Foreseeing from small pieces where a 2-RDM bound needs help: 10 electrons in 9 orbitals of biacetyl with its C2–C4 bond stretched to 2.00 Å

Biacetyl (C₄H₆O₂, SMILES CC(=O)C(C)=O, with its heavy atoms numbered from the left), with its C2–C4 bond stretched from 1.54 to 2.00 Å. Bond lengths in Å: C1–C2 1.50; C2–O3, C4–O6 1.20. We keep 10 electrons in 9 localized RHF/6-31G* orbitals, and freeze the other 36. Filled in the mean field: 1 = σ(C1–C2), 2 = σ(C2–C4), 3 = π(C2–O3), 4 = π(C4–O6), 5 = p(O6). Empty: 6 = π*(C2–O3), 7 = π*(C4–O6), 8 = σ*(C2–C4), 9 = σ*(C1–C2).

H = Σ h_pq E_pq + ½ Σ (pq|rs)(E_pq E_rs − δ_qr E_ps), where E_pq = a_p†a_q + b_p†b_q, and a and b annihilate up and down electrons. Our bounds are for this finite model, defined by these rounded integrals, with h_pq = h_qp, (pq|rs) = (qp|rs) = (rs|pq) and all others zero. Repulsion integrals under 15 were replaced by their mean field. All energies are in millihartree.
h11 = −3721, h22 = −3725, h33 = −3113, h44 = −3622, h55 = −3672, h66 = −3047, h77 = −3176, h88 = −3297, h99 = −2645, h12 = −122, h13 = 1, h14 = 3, h15 = −5, h18 = −59, h19 = 312, h23 = −1, h24 = −1, h25 = 80, h28 = −69, h29 = 39, h34 = −9, h35 = 2, h36 = −304, h47 = 157, h58 = 4, h67 = −39, h68 = 4, h78 = −4, h79 = −15, h89 = 55
(11|11) = 723, (11|22) = 368, (11|33) = 351, (11|44) = 189, (11|55) = 190, (11|66) = 458, (11|77) = 206, (11|88) = 370, (11|99) = 640, (22|22) = 579, (22|33) = 315, (22|44) = 315, (22|55) = 287, (22|66) = 392, (22|77) = 392, (22|88) = 527, (22|99) = 358, (33|33) = 598, (33|44) = 164, (33|55) = 159, (33|66) = 522, (33|77) = 187, (33|88) = 339, (33|99) = 353, (44|44) = 598, (44|55) = 588, (44|66) = 187, (44|77) = 522, (44|88) = 339, (44|99) = 184, (55|55) = 730, (55|66) = 183, (55|77) = 482, (55|88) = 324, (55|99) = 184, (66|66) = 563, (66|77) = 213, (66|88) = 405, (66|99) = 447, (77|77) = 563, (77|88) = 405, (77|99) = 201, (88|88) = 525, (88|99) = 365, (99|99) = 622
(12|12) = 16, (16|16) = 33, (18|18) = 19, (19|19) = 147, (26|26) = 24, (27|27) = 24, (28|28) = 149, (29|29) = 17, (36|36) = 149, (45|45) = 27, (47|47) = 149, (58|58) = 39, (68|68) = 21, (69|69) = 26, (78|78) = 21, (89|89) = 22
(11|18) = −26, (11|19) = −29, (11|25) = 23, (11|28) = 102, (11|29) = −38, (11|36) = 95, (11|47) = 18, (11|58) = 37, (22|12) = 28, (22|18) = 35, (22|19) = −72, (22|29) = 15, (22|36) = 72, (22|47) = 72, (22|58) = 51, (33|19) = −69, (33|25) = 20, (33|28) = 80, (33|36) = −100, (33|47) = 22, (33|58) = 34, (33|89) = 42, (44|18) = 16, (44|25) = −26, (44|28) = −80, (44|36) = 22, (44|47) = −100, (44|58) = −58, (44|89) = −17, (55|25) = −24, (55|28) = −61, (55|36) = 22, (55|47) = −148, (55|58) = −101, (55|89) = −17, (66|12) = 19, (66|19) = −103, (66|25) = 27, (66|28) = 114, (66|47) = 25, (66|58) = 44, (66|89) = 30, (77|18) = 22, (77|19) = −21, (77|25) = −27, (77|28) = −114, (77|29) = 17, (77|36) = 25, (77|58) = −19, (77|89) = −19, (88|12) = 20, (88|18) = 26, (88|19) = −80, (88|29) = 16, (88|36) = 56, (88|47) = 56, (88|58) = 41, (99|18) = −23, (99|25) = 23, (99|28) = 102, (99|29) = −31, (99|36) = 81, (99|47) = 18, (99|58) = 37
(12|18) = 15, (12|19) = −22, (12|28) = 17, (13|16) = 18, (13|69) = −15, (16|26) = 17, (16|69) = −27, (19|28) = −39, (19|36) = −32, (19|89) = −19, (25|28) = 31, (26|68) = 21, (27|78) = −21, (28|36) = 31, (28|47) = −31, (28|89) = 19, (45|57) = −16, (47|58) = 56

We want to raise a lower bound on the energy E of the lowest singlet. In a large molecule, trying every condition would be too slow. Can small pieces of it, as in the method of increments, tell us which to add? The variational 2-RDM (two-electron reduced density matrix) lower bound, or bootstrap, is a semidefinite program. Its unknowns are the one- and two-body moments (expectation values), and it minimizes ⟨H⟩ under conditions that the true state meets. The moments that it finds, the minimizer, need not be those of any state. They can be taken real, and averaged over spin rotations. We start with the sum rules ⟨N⟩ = 10, ⟨E_pq N⟩ = 10⟨E_pq⟩ and ⟨S²⟩ = 0, and with ⟨O†O⟩ ≥ 0 for every O that removes two electrons (the P condition), adds two (Q) or moves one (G). At each step we try several further conditions, and keep the cheapest that gains at least two thirds as much as the best.

For orbital 1, say, α1 = a1†a1, β1 = b1†b1, α1′ = 1 − α1, n1 = E11, m1 = 2 − n1, S1 is its spin, and z1, s1 and d1 project on zero, single and double occupation. A configuration lists the number of electrons in each orbital. The upper bound comes from a truncated configuration-interaction (CI) trial state, here CISDTQ (up to four electrons moved from 222220000), at −20959.603. Its main configurations, with their weights rounded down, are 222220000 91.1%, 220222000 2.4%, 222020200 2.2%, 202220020 1.6%, 222110110 0.68%, 022220002 0.47%. We build several such states with the help of full CI, which is affordable here, and pick one with a small error. Full CI also guides the search, by showing how much is left to gain. Numbers are computed in floating point unless they are called proved. Proved bounds are rounded outwards. Unproved energies and gains can be off by 1 in their last digit, as we round them so that they add up. Working uses the printed numbers, an expectation value given without working uses the unrounded moments, and a 0 may be a small number rounded.

We group each empty orbital with the filled one with which it has the largest exchange integral (pq|pq), which gives {1,9}, {2,8}, {3,6}, {4,7} and {5}. A piece is a few of these groups, with the other orbitals frozen at their mean-field occupations. P, Q and G are exact for two electrons or two holes, so the error starts with pairs of groups. We compare them with the lowest singlet of each such piece that has two to four empty orbitals.
piece | filled orbitals | largest integral that excites both | gap
{1,2,8,9} | σ(C1–C2) and σ(C2–C4) | (19|28) = −39 | 0.552
{1,3,6,9} | σ(C1–C2) and π(C2–O3) | (19|36) = −32 | 1.062
{1,4,7,9} | σ(C1–C2) and π(C4–O6) | none | 0.034
{2,3,6,8} | σ(C2–C4) and π(C2–O3) | (28|36) = 31 | 1.151
{2,4,7,8} | σ(C2–C4) and π(C4–O6) | (28|47) = −31 | 1.128
{3,4,6,7} | π(C2–O3) and π(C4–O6) | none | 0.011
If these errors simply added, the whole bound's would be 3.938.

Step 1. P, Q and G give −20969.379, which leaves a gap of 9.776. We show a few of the moments, rounded, in units of 10⁻⁴. We mostly pick ones that differ a lot from the trial state's, or that a test below depends on.
moment | meaning | trial state | minimizer
d8 | σ*(C2–C4) doubly occupied | 195 | 223
z2 | σ(C2–C4) empty | 181 | 228
m2n6 | holes in σ(C2–C4) times electrons in π*(C2–O3) | 50 | 470
n6n8 | electrons in π*(C2–O3) times electrons in σ*(C2–C4) | 40 | 429
S5·S8 | spin correlation of p(O6) and σ*(C2–C4) | −63 | −78
E91² | a pair from σ(C1–C2) to σ*(C1–C2) | −1437 | −1626
E74E85 | electrons from π(C4–O6) to π*(C4–O6) and from p(O6) to σ*(C2–C4) | −1613 | −1858
Against the trial state, the minimizer changes the terms of H that move no electrons by +15.91. Among the others, it saves most on moving a pair from σ(C1–C2) to σ*(C1–C2) (−2.77), then two electrons from π(C4–O6) and p(O6) to π*(C4–O6) and σ*(C2–C4) (−2.74), then two electrons from σ(C1–C2) and σ(C2–C4) to π*(C2–O3) (−1.88).
With K = n6 + n7 + n8 + n9 electrons excited, ⟨K(K − 1)⟩/⟨K⟩ would be 1 for double excitations alone. It is 1.10 in the trial state and 2.28 in the minimizer, whose excitations come in larger bunches.

To find the numbered tests, we scan thousands of simple inequalities at the minimizer, and pick a few that it breaks, favouring short ones with a large estimated gain.

(1) An odd number of electrons in p(O6) leaves a net spin. With Y = m5 − 1 and T = 2 S2 + S5 + 2 S8, Y + 2Tz is odd, so its square is at least 1, and averaging over rotations gives 3Y² + 4T² ≥ 3.
⟨Y²⟩ = ⟨1 − m5 + 2 z5⟩ = 10000 − 203 + 2(21) = 9839
⟨T²⟩ = ⟨3 s2 + ¾ s5 + 3 s8 + 4 S2·S5 + 8 S2·S8 + 4 S5·S8⟩ = 3(22) + ¾(160) + 3(83) + 4(18) + 8(−19) + 4(−78) = 43
⟨3Y² + 4T² − 3⟩ = 3(9839) + 4(43) − 30000 = −311, which is impossible. The trial state gives 78.

(2) W = 2 S5·S8 + S2·S8 vanishes unless σ*(C2–C4) has an unpaired electron. If only orbital 5 has one too, W ≥ −3/2, and if only 2 has, W ≥ −¾. If both have, W is ¾ in the quartet and −¾ ± ½√3 in the doublets. So, rounding down, W ≥ −(13/8) s8.
⟨(13/8) s8 + 2 S5·S8 + S2·S8⟩ = (13/8)(83) + 2(−78) + (−19) ≈ −40, which is impossible. The trial state gives 43.

Erdahl's T2 condition is ⟨O†O + OO†⟩ ≥ 0 for any sum O of products of a creator followed by two annihilators. The three-body terms cancel. Braces limit O to some orbitals. Doublet or quartet limits O to that spin. We can ask that a few orbitals have a positive reduced density matrix, with only the electron numbers and spins that the other orbitals can complete. Its higher moments are new unknowns, shared with any other condition on those orbitals.
A condition's cost is its number of Lagrange multipliers: one for an equation or inequality, and r(r + 1)/2 for each spin block with r rows, which makes 10044 for P, Q and G. Its gain is the rise in the bound when we add it and solve again. Its gain in its piece is defined in the same way, for the piece made of its own orbitals, with the conditions kept so far that lie there.
condition | cost | gain in its piece | gain
quartet T2 on {1,2,8,9} | 300 | 0.518 | 0.842
density matrix of {1,3,6,9} | 945 | 1.062 | 0.956
density matrix of {1,4,7,9} | 945 | 0.034 | 0.159
density matrix of {2,3,6,8} | 945 | 1.151 | 0.924
density matrix of {2,4,7,8} | 945 | 1.128 | 1.192
density matrix of {3,4,6,7} | 945 | 0.011 | 0.429
We keep quartet T2 on {1,2,8,9}, and the gap falls to 8.934.

Step 2.
moment | meaning | trial state | minimizer
m2n6 | holes in σ(C2–C4) times electrons in π*(C2–O3) | 50 | 492
m2n8 | holes in σ(C2–C4) times electrons in σ*(C2–C4) | 758 | 937
m5n8 | holes in p(O6) times electrons in σ*(C2–C4) | 136 | 282
n6n8 | electrons in π*(C2–O3) times electrons in σ*(C2–C4) | 40 | 463
E74E85 | electrons from π(C4–O6) to π*(C4–O6) and from p(O6) to σ*(C2–C4) | −1613 | −1850
⟨K(K − 1)⟩/⟨K⟩ is 2.23, against 1.10 in the trial state.

T1 is like T2, but for products of three annihilators. The negative eigenvalues of the whole T1 matrix, over spin orbitals, add up to −4206 in those units, with most weight on products of the orbitals 278 (8%), 268 (6%), 247 (4%) and 248 (4%). Those of T2 add up to −20776, led by 4†28 (2%), 7†28 (2%), 3†28 (2%) and 8†47 (2%).

(3) An odd number of electrons in σ(C2–C4), p(O6) and σ*(C2–C4) leaves a net spin. With Y = m2 + m5 − n8 − 1 and T = S2 + S5 + S8, Y + 2Tz is odd, so 3Y² + 4T² ≥ 3.
⟨Y²⟩ = ⟨1 − m2 − m5 + 3 n8 + 2 z2 + 2 z5 + 2 d8 + 2 m2m5 − 2 m2n8 − 2 m5n8⟩ = 10000 − 484 − 205 + 3(536) + 2(226) + 2(22) + 2(225) + 2(215) − 2(937) − 2(282) = 9857
⟨T²⟩ = ⟨¾ s2 + ¾ s5 + ¾ s8 + 2 S2·S5 + 2 S2·S8 + 2 S5·S8⟩ = ¾(32) + ¾(161) + ¾(85) + 2(9) + 2(−15) + 2(−78) = 40.5
⟨3Y² + 4T² − 3⟩ = 3(9857) + 4(40.5) − 30000 = −267, which is impossible. The trial state gives 40.

(4) This tests the amplitude for moving a pair from p(O6) to σ*(C2–C4) with the T1 operators u = a2a8b8 and v = a2a5b5, writing (u,v) for ⟨u†v + vu†⟩.
(u,u) = ⟨α2α8β8 + α2′α8′β8′⟩ = ⟨½ m2 + d8 − ½ m2n8⟩ = ½(484) + 225 − ½(937) = −1.5, which is already impossible
(v,v) = ⟨α2α5β5 + α2′α5′β5′⟩ = ⟨1 − ½ m2 − m5 + z5 + ½ m2m5⟩ = 10000 − ½(484) − 205 + 22 + ½(215) = 9682.5
(u,v) = ⟨a8†b8†b5a5⟩ = ⟨½ E85²⟩ = ½(−819) = −409.5
For O = 20u + v, (O,O) = 400(−1.5) + 9682.5 + 40(−409.5) = −7297.5, which is impossible. The trial state gives 7942.

T2′ extends T2 by letting each of its two squares add its own single annihilators, on any of the same orbitals, to O.
condition | cost | gain in its piece | gain
T1 on {2,4,5,7,8} | 875 | 0.933 | 1.624
density matrix of {1,3,6,9} | 945 | 1.062 | 0.733
density matrix of {1,4,7,9} | 945 | 0.034 | 0.067
density matrix of {2,4,7,8} | 945 | 1.128 | 1.236
T2′ on {1,2,8,9} | 2928 | 0.033 | 0.304
T2′ on {2,3,6,8} | 2928 | 1.145 | 0.497
T2′ on {2,4,7,8} | 2928 | 1.121 | 0.994
T2′ on {3,4,6,7} | 2928 | 0.011 | 0.262
We keep T1 on {2,4,5,7,8}, and the gap falls to 7.310.

Step 3.
moment | meaning | trial state | minimizer
m2m3 | holes in σ(C2–C4) times holes in π(C2–O3) | 36 | 509
m2n6 | holes in σ(C2–C4) times electrons in π*(C2–O3) | 50 | 553
m3n7 | holes in π(C2–O3) times electrons in π*(C4–O6) | 29 | 180
E76 | an electron from π*(C2–O3) to π*(C4–O6) | 42 | 130
E91² | a pair from σ(C1–C2) to σ*(C1–C2) | −1437 | −1611
⟨K(K − 1)⟩/⟨K⟩ is 2.03, against 1.10 in the trial state.

(5) This tests the amplitude for moving an electron from π*(C2–O3) to π*(C4–O6) with the T1 operators u = a3a4a6 and v = a3a4a7.
(u,u) = ⟨α3α4α6 + α3′α4′α6′⟩ = ⟨½ n6 + ¼ m3m4 − ¼ m3n6 − ¼ m4n6 + ⅓ S3·S4 + ⅓ S3·S6 + ⅓ S4·S6⟩ = ½(664) + ¼(22) − ¼(1210) − ¼(57) + ⅓(−11) + ⅓(−25) + ⅓(4) ≈ 10.1
(v,v) = ⟨α3α4α7 + α3′α4′α7′⟩ = ⟨½ n7 + ¼ m3m4 − ¼ m3n7 − ¼ m4n7 + ⅓ S3·S4 + ⅓ S3·S7 + ⅓ S4·S7⟩ = ½(676) + ¼(22) − ¼(180) − ¼(1154) + ⅓(−11) + ⅓(13) + ⅓(−76) ≈ −14.7, which is already impossible
(u,v) = ⟨a7†a6 − a7†a6α3′ − a7†a6α4′⟩ = ⟨½ E76 − ⅙ E76m3 − ⅙ E76m4 − ⅙ E73E36 − ⅙ E74E46⟩ = ½(130) − ⅙(47) − ⅙(46) − ⅙(16) − ⅙(13) ≈ 45
For O = u − v, (O,O) = 10.1 + (−14.7) − 2(45) ≈ −95, which is impossible. The trial state gives 9.8.

From here on, if no candidate gains much, we also try T2′ on one or two pieces of three groups, which we pick by an estimate on the whole molecule.
condition | cost | gain in its piece | gain
T1 on {2,3,6,8} | 220 | 1.064 | 0.271
T1 on {3,4,6,7} | 220 | 0.005 | 0.294
quartet T2 on {1,3,6,9} | 300 | 1.044 | 0.286
density matrix of {2,4,7,8} | 945 | 1.128 | 0.155
T1 on {1,2,3,6,8,9} | 2695 | 2.625 | 2.604
T2′ on {1,4,7,9} | 2928 | 0.034 | 0.005
T2′ on {2,4,7,8} | 2928 | 1.121 | 0.049
quartet T2 on {1,3,4,6,7,9} | 4095 | 1.192 | 0.700
The last addition has cut the gain of the density matrix of {2,4,7,8} from 1.236 to 0.155. We keep T1 on {1,2,3,6,8,9}, and the gap falls to 4.706.

Step 4.
moment | meaning | trial state | minimizer
m2n6 | holes in σ(C2–C4) times electrons in π*(C2–O3) | 50 | 246
m3n7 | holes in π(C2–O3) times electrons in π*(C4–O6) | 29 | 128
n6n8 | electrons in π*(C2–O3) times electrons in σ*(C2–C4) | 40 | 219
E76 | an electron from π*(C2–O3) to π*(C4–O6) | 42 | 148
E74² | a pair from π(C4–O6) to π*(C4–O6) | −2983 | −3081
Against the trial state, the minimizer changes the terms of H that move no electrons by +11.24. Among the others, it saves most on moving a pair from π(C4–O6) to π*(C4–O6) (−1.45), then two electrons from π(C4–O6) and p(O6) to π*(C4–O6) and σ*(C2–C4) (−1.38), then a pair from σ(C2–C4) to σ*(C2–C4) (−1.24).
⟨K(K − 1)⟩/⟨K⟩ is 1.68, against 1.10 in the trial state.

The negative eigenvalues of T1 add up to −2080, led by 347 (9%), 268 (7%), 346 (6%) and 278 (6%). Those of T2 add up to −8815, led by 8†36 (2%), 7†28 (2%), 6†47 (2%) and 6†36 (2%).

(6) This tests the amplitude for moving an electron from π*(C2–O3) to π*(C4–O6) with the T1 operators u = b3a4a7 and v = b3a4a6.
(u,u) = ⟨β3α4α7 + β3′α4′α7′⟩ = ⟨½ n7 + ¼ m3m4 − ¼ m3n7 − ¼ m4n7 − ⅓ S3·S4 − ⅓ S3·S7 + ⅓ S4·S7⟩ = ½(673) + ¼(34) − ¼(128) − ¼(1151) − ⅓(−11) − ⅓(12) + ⅓(−76) ≈ −0.4, which is already impossible
(v,v) = ⟨β3α4α6 + β3′α4′α6′⟩ = ⟨½ n6 + ¼ m3m4 − ¼ m3n6 − ¼ m4n6 − ⅓ S3·S4 − ⅓ S3·S6 + ⅓ S4·S6⟩ = ½(636) + ¼(34) − ¼(1129) − ¼(52) − ⅓(−11) − ⅓(−31) + ⅓(5) ≈ 47
(u,v) = ⟨a7†a6 − a7†a6β3′ − a7†a6α4′⟩ = ⟨½ E76 − ⅓ E76m3 − ⅙ E76m4 + ⅙ E73E36 − ⅙ E74E46⟩ = ½(148) − ⅓(8) − ⅙(57) + ⅙(18) − ⅙(22) ≈ 61
For O = 3u − 2v, (O,O) = 9(−0.4) + 4(47) − 12(61) ≈ −548, which is impossible. The trial state gives 121.

condition | cost | gain in its piece | gain
T1 on {3,4,6,7} | 220 | 0.005 | 0.212
quartet T2 on {2,3,6,8} | 300 | 1.064 | 0.000
quartet T2 on {2,4,7,8} | 300 | 1.041 | 0.027
density matrix of {1,2,8,9} | 945 | 0.033 | 0.494
density matrix of {1,4,7,9} | 945 | 0.034 | 0.021
T1 on {1,2,4,7,8,9} | 2695 | 1.266 | 0.079
T2′ on {1,3,6,9} | 2928 | 1.062 | 0.007
quartet T2 on {1,3,4,6,7,9} | 4095 | 1.192 | 0.287
T2′ on {2,4,5,7,8} | 10455 | 0.387 | 0.877
We keep T2′ on {2,4,5,7,8}, and the gap falls to 3.829.

Step 5.
moment | meaning | trial state | minimizer
m2m3 | holes in σ(C2–C4) times holes in π(C2–O3) | 36 | 174
m2n6 | holes in σ(C2–C4) times electrons in π*(C2–O3) | 50 | 210
m4n7 | holes in π(C4–O6) times electrons in π*(C4–O6) | 1056 | 1128
E76 | an electron from π*(C2–O3) to π*(C4–O6) | 42 | 135
E74² | a pair from π(C4–O6) to π*(C4–O6) | −2983 | −3071
⟨K(K − 1)⟩/⟨K⟩ is 1.54, against 1.10 in the trial state.

(7) This tests the amplitude for moving an electron from π*(C2–O3) to π*(C4–O6) with the T1 operators u = a3a4b7, v = a3b4a6 and w = a3b4a7.
(u,u) = ⟨α3α4β7 + α3′α4′β7′⟩ = ⟨½ n7 + ¼ m3m4 − ¼ m3n7 − ¼ m4n7 + ⅓ S3·S4 − ⅓ S3·S7 − ⅓ S4·S7⟩ = 45
(v,v) = ⟨α3β4α6 + α3′β4′α6′⟩ = ⟨½ n6 + ¼ m3m4 − ¼ m3n6 − ¼ m4n6 − ⅓ S3·S4 + ⅓ S3·S6 − ⅓ S4·S6⟩ = 20
(w,w) = ⟨α3β4α7 + α3′β4′α7′⟩ = ⟨½ n7 + ¼ m3m4 − ¼ m3n7 − ¼ m4n7 − ⅓ S3·S4 + ⅓ S3·S7 − ⅓ S4·S7⟩ = 50
(u,v) = ⟨−a4†b7†b4a6⟩ = ⟨⅙ E76m4 − ⅓ E74E46⟩ = 0
(u,w) = ⟨−a4†b7†b4a7⟩ = ⟨⅔ S4·S7⟩ = −52
(v,w) = ⟨a7†a6 − a7†a6α3′ − a7†a6β4′⟩ = ⟨½ E76 − ⅙ E76m3 − ⅓ E76m4 − ⅙ E73E36 + ⅙ E74E46⟩ = 44
For O = u − v + w, (O,O) = 45 + 20 + 50 − 2(0) + 2(−52) − 2(44) = −77, which is impossible. The trial state gives 13.2.

condition | cost | gain in its piece | gain
T1 on {1,2,8,9} | 220 | 0.000 | 0.000
T1 on {1,4,7,9} | 220 | 0.001 | 0.000
T1 on {3,4,6,7} | 220 | 0.005 | 0.174
quartet T2 on {1,3,6,9} | 300 | 1.044 | 0.000
quartet T2 on {2,3,6,8} | 300 | 1.064 | 0.000
quartet T2 on {2,4,7,8} | 300 | 1.041 | 0.000
density matrix of {1,2,8,9} | 945 | 0.033 | 0.398
quartet T2 on {1,2,3,6,8,9} | 4095 | 0.075 | 0.162
T2′ on {2,3,5,6,8} | 10455 | 1.289 | 0.149
T2′ on {1,2,3,6,8,9} | 30201 | 0.549 | 1.153
T2′ on {1,2,4,7,8,9} | 30201 | 1.863 | 0.542
T2′ on {2,3,4,6,7,8} | 30201 | 2.681 | 0.364
We keep T2′ on {1,2,3,6,8,9}, and the gap falls to 2.676.

At one of the five steps, a condition with the largest gain in its piece also gained most in the whole. These five additions cost 44526. Leaving out each addition in turn would lose 0.000, 0.015, 0.019, 0.693 and 1.153. So quartet T2 on {1,2,8,9} could now be dropped. For comparison, P, Q and G would leave 3.405 with all of T1 at a cost of 32490, or 0.458 with all of T2′ at a cost of 332028.

For the conditions that we kept, the Lagrange multipliers write H as a constant plus terms with nonnegative expectation values (a sum-of-squares certificate, too long to print). Rounding them and the trial state, checking in exact arithmetic and rounding the result outwards proves −20962.280 ≤ E ≤ −20959.603.
Evaluating the certificate in the trial state shows where the remaining gap is, rounded so as to add up: 0.090 in P, 0.140 in Q, 1.446 in G, 0.052 in T1 on {2,4,5,7,8}, 0.025 in T1 on {1,2,3,6,8,9}, 0.413 in T2′ on {2,4,5,7,8} and 0.510 in T2′ on {1,2,3,6,8,9}. The other condition has under 0.001. Full CI gives −20959.836, so 0.233 of the gap is the trial state's own error.